The head of the 2 ← 0 band of ⁶⁵Cu¹²⁷I

For the ¹Σ⁺ state of ⁶⁵Cu¹²⁷I, let ρ = r/(2.396 Å) > 0 be the scaled bond length and z = 1 − 1/ρ. At rotational quantum number J, in cm⁻¹,

H_J = 0.06837(−d²/dρ² + J(J + 1)/ρ²) + V, V = 221000z² − 264000z³ − 140000z⁴ − 547000z⁵ + 16000000z⁶.

The constant B = 0.06837 belongs to the reduced mass 42.952 u. V was fitted to CCSD(T)/def2-TZVPP energies from 2.19 to 2.69 Å (rms error 0.6 cm⁻¹ about its unrounded minimum) and made to keep a single well outside that range; the rounded numbers define H_J.

Its eigenvalues are E(v, J), v = 0, 1, …. The R branch has lines R(J) = E(2, J + 1) − E(0, J). Find a J at which they stop rising and turn back, and prove it. All claims are about this model, not about experiment.

Bounds, including derived ones, are rounded outwards (lower ones down, upper ones up). Widths come from the rounded bounds, not all of which are printed.

An uncertified grid solution has rotational constants B₀ = 0.0682445 and B₂ = 0.0677408. With m = J + 1 the lines are then near 487.60 + 0.1359853m − 0.0005037m², highest at J ≈ 134.0. The centrifugal term −4Dm³, with D = 0.06837²/221000 = 2.12×10⁻⁸, moves this to 129.7, and the grid's own lines peak at J = 129. A proof needs opposite signs for

R(129) − R(128) = E(2, 130) − E(2, 129) − E(0, 129) + E(0, 128),
R(130) − R(129) = E(2, 131) − E(2, 130) − E(0, 130) + E(0, 129).

Upper bounds alone decide neither. Sharp lower bounds up to v = 2 need a rough one on v = 3. Sturm's theorem gives V ≥ 183000(z − 0.0003)² − 1 on z < 1. This Kratzer potential has the exact levels 183000·0.9997²·(1 − g/n²) − 1, with g = 183000/0.06837 = 2676612.55 and n = v + ½ + √(g + (J + ½)²). Hence E(3, 128) ≥ 1893.2 (n = 1644.574282), E(3, 129) ≥ 1910.5 (n = 1644.652887), E(3, 130) ≥ 1927.9 (n = 1644.732098) and E(3, 131) ≥ 1945.5 (n = 1644.811914).

At J = 130, the 3 functions ρ^(1775 + k) exp(−1760ρ), k = 0, 1, 2, have Ritz values θ = 1278.823, 1519.042, 1757.945, rounded up. The residuals (H − θᵢ)φᵢ of the Ritz vectors have the Gram matrix

G ≈ [9.571, −3.704, 2.893; −3.704, 37.74, −12.61; 2.893, −12.61, 93.24].

The distances to 1927.9 are d = 649.1, 408.9, 170.0. Lehmann's lower bounds are the eigenvalues of the matrix form of Temple's formula,

θᵢδᵢⱼ − Gᵢⱼ/√(dᵢdⱼ) ≈ [1278.808, 0.007, −0.009; 0.007, 1518.949, 0.048; −0.009, 0.048, 1757.396],

namely E(0, 130) ≥ 1278.807, E(1, 130) ≥ 1518.948 and E(2, 130) ≥ 1757.396.

The table's first two rows take their upper bounds from ρ^1775 to ρ^1777, times exp(−1760ρ), and each later row adds one power at either end. Widths of enclosures are relative to 2B = 0.13674, the spacing of lines near the band's origin. Bounds that are not printed are kept to 7 decimals. Lehmann's times leave out optimizing the Kratzer potential and the exponents.

lower bounds | width of E(0, 130) | width of E(2, 130) | R(129) − R(128) | R(130) − R(129) | time
Kratzer | 9390% | 36800% | [−64, 64] | [−64, 64] | 200 ms
Lehmann, 3 functions | 12% | 401% | [−0.6, 0.6] | [−0.6, 0.6] | 30 ms
Lehmann, 5 functions | 0.0031% | 386% | [−0.6, 0.6] | [−0.6, 0.6] | 30 ms
Lehmann, 7 functions | 0.00015% | 0.29% | [0.00043, 0.00122] | [−0.00065, 0.00013] | 30 ms
Lehmann, 9 functions | 7.3×10⁻⁵% | 0.0029% | [0.0008183, 0.0008260] | [−0.0002666, −0.0002577] | 40 ms
Lehmann, 11 functions | 7.3×10⁻⁵% | 7.3×10⁻⁵% | [0.0008221, 0.0008226] | [−0.0002622, −0.0002617] | 50 ms

Both signs are first decided with 9 functions. The last row gives

J | E(0, J) | E(2, J + 1) | R(J)
128 | [1243.8270585, 1243.8270586] | [1740.3901648, 1740.3901650] | [496.5631062, 496.5631065]
129 | [1261.2520518, 1261.2520519] | [1757.8159805, 1757.8159806] | [496.5639286, 496.5639288]
130 | [1278.8092615, 1278.8092616] | [1775.3729282, 1775.3729284] | [496.5636666, 496.5636669]

So the R branch of ⁶⁵Cu¹²⁷I turns back at J = 129, about 8.96 cm⁻¹ above the band's origin. The rigid estimate 134.0 is 5 lines too late, and the corrected one, 129.7, is 1 line too late.

Gaps and ratios use the printed bounds unless stated. Intermediate decimals and uncertified values are each rounded from full precision.